A Schur complement for the spin-1 XXZ model on a bow tie

The bonds ⟨ij⟩ are 1–2, 1–3, 2–3, 3–4, 3–5, 4–5. H = Σ J [Δ SᵢᶻSⱼᶻ − SᵢˣSⱼˣ − SᵢʸSⱼʸ], in the sector whose total Sᶻ is N below its maximum. Enclose the lowest eigenvalue E₀ for
  (a) N = 5; J = 2; Δ = 4
  (b) N = 5; J = 6 on 1–2, 4–5 and 2 elsewhere; Δ = 4

Bounds, including intermediate ones, are rounded outwards (lower ones down, upper ones up). Percentages come from the rounded numbers as printed.

(a) Label each site by its number m of steps down from Sᶻ = 1, and write each coefficient as ψ times the root of the product of the binomial coefficients C(2, m). No off-diagonal element is positive, so by Perron–Frobenius some ground state is nonnegative and has every symmetry. Up to the site permutations (1 4 2 5) and (1 2), and flipping all spins, the amplitudes (with their weights) are ψ₁ on 22100 (4), ψ₂ on 22010 (16), ψ₃ on 21110 (64), ψ₄ on 21020 (32), ψ₅ on 21011 (64), ψ₆ on 20120 (8), ψ₇ on 20111 (32), ψ₈ on 11111 (32). The weight w counts the configurations that share an amplitude, times that product. H is symmetric for the squared norm Σ wψ², and ⟨H⟩ = Σ wψ(Hψ)/Σ wψ². On the amplitudes, H acts as
  (Hψ)₁ = 16ψ₁ − 8ψ₂
  (Hψ)₂ = −2ψ₁ − 2ψ₂ − 8ψ₃
  (Hψ)₃ = −2ψ₂ − 4ψ₃ − 2ψ₄ − 4ψ₅
  (Hψ)₄ = −4ψ₃ − 18ψ₄ − 4ψ₅ − 2ψ₆ − 4ψ₇
  (Hψ)₅ = −4ψ₃ − 2ψ₄ − 10ψ₅ − 2ψ₇ − 4ψ₈
  (Hψ)₆ = −8ψ₄ − 16ψ₆ − 8ψ₇
  (Hψ)₇ = −4ψ₄ − 4ψ₅ − 2ψ₆ − 8ψ₇ − 4ψ₈
  (Hψ)₈ = −8ψ₅ − 4ψ₇

Single out ψ₄, which has the lowest diagonal entry. Call its index a, and write Hₐₖ for the coefficient of ψₖ in (Hψ)ₐ. The block Q of the other amplitudes has no positive off-diagonal element. So for any positive vector u, it exceeds the diagonal matrix of the ratios dₖ = (Qu)ₖ/uₖ by a sum of squares. Eliminating those amplitudes then proves H ≥ E, if E is below every dₖ and Σₖ HₐₖHₖₐ/(dₖ − E) ≤ Hₐₐ − E. With u = (1, …, 1) the ratios are 8, −12, −10, −20, −24, −18, −12, and E = −26.92 passes:
  8/(−10 + 26.92) + 8/(−20 + 26.92) + 16/(−24 + 26.92) + 16/(−18 + 26.92) ≤ 8.9021 ≤ −18 + 26.92 = 8.92.

With u = (1, 1, 2, 3, 12, 5, 2) the ratios are 8, −20, −11, −56/3, −58/3, −84/5, −22, and E = −24.81 passes:
  8/(−11 + 24.81) + 8/(−56/3 + 24.81) + 16/(−58/3 + 24.81) + 16/(−84/5 + 24.81) ≤ 6.8006 ≤ −18 + 24.81 = 6.81.

For an upper bound, ψ = (0, 1, 3, 17, 5, 24, 9, 3) has Hψ = (−8, −26, −68, −422, −126, −592, −220, −76) and ⟨H⟩ = (−416 − 13056 − 229568 − 40320 − 113664 − 63360 − 7296)/(16 + 576 + 9248 + 1600 + 4608 + 2592 + 288) ≤ −24.7083. Second-order perturbation theory, Hₐₐ − Σₖ HₐₖHₖₐ/(Hₖₖ − Hₐₐ), gives −18 − 4/7 − 1 − 8 − 8/5 ≈ −29.171, provably too low.

Hence −24.81 ≤ E₀ ≤ −24.7083, a gap of 1.2% of the trial energy's depth below the best unsymmetrized configuration (at −16). Numerically (uncertified) E₀ ≈ −24.7162, so the lower bound has 92% of the slack.

(b) Now
  (Hψ)₁ = 48ψ₁ − 8ψ₂
  (Hψ)₂ = −2ψ₁ + 10ψ₂ − 8ψ₃
  (Hψ)₃ = −2ψ₂ − 12ψ₃ − 2ψ₄ − 4ψ₅
  (Hψ)₄ = −4ψ₃ − 38ψ₄ − 12ψ₅ − 2ψ₆ − 4ψ₇
  (Hψ)₅ = −4ψ₃ − 6ψ₄ − 14ψ₅ − 2ψ₇ − 4ψ₈
  (Hψ)₆ = −8ψ₄ − 48ψ₆ − 24ψ₇
  (Hψ)₇ = −4ψ₄ − 4ψ₅ − 6ψ₆ − 24ψ₇ − 12ψ₈
  (Hψ)₈ = −8ψ₅ − 12ψ₇

Single out ψ₆. With u = (1, 1, 1, 3, 1, 3, 1) the ratios are 40, 0, −24, −142/3, −46, −100/3, −44, and E = −56.15 passes:
  16/(−142/3 + 56.15) + 144/(−100/3 + 56.15) ≤ 8.1260 ≤ −48 + 56.15 = 8.15.

For an upper bound, ψ = (0, 0, 0, 4, 1, 20, 5, 1) has Hψ = (0, 0, −12, −224, −52, −1112, −272, −68) and ⟨H⟩ = (−28672 − 3328 − 177920 − 43520 − 2176)/(512 + 64 + 3200 + 800 + 32) = −1997/36 ≤ −55.4722. Second-order perturbation theory gives −48 − 8/5 − 6 = −55.6, within the bounds.

Hence −56.15 ≤ E₀ ≤ −55.4722, a gap of 9.1% of the trial energy's depth below the best unsymmetrized configuration (at −48). Numerically E₀ ≈ −55.5429, so the lower bound has 90% of the slack.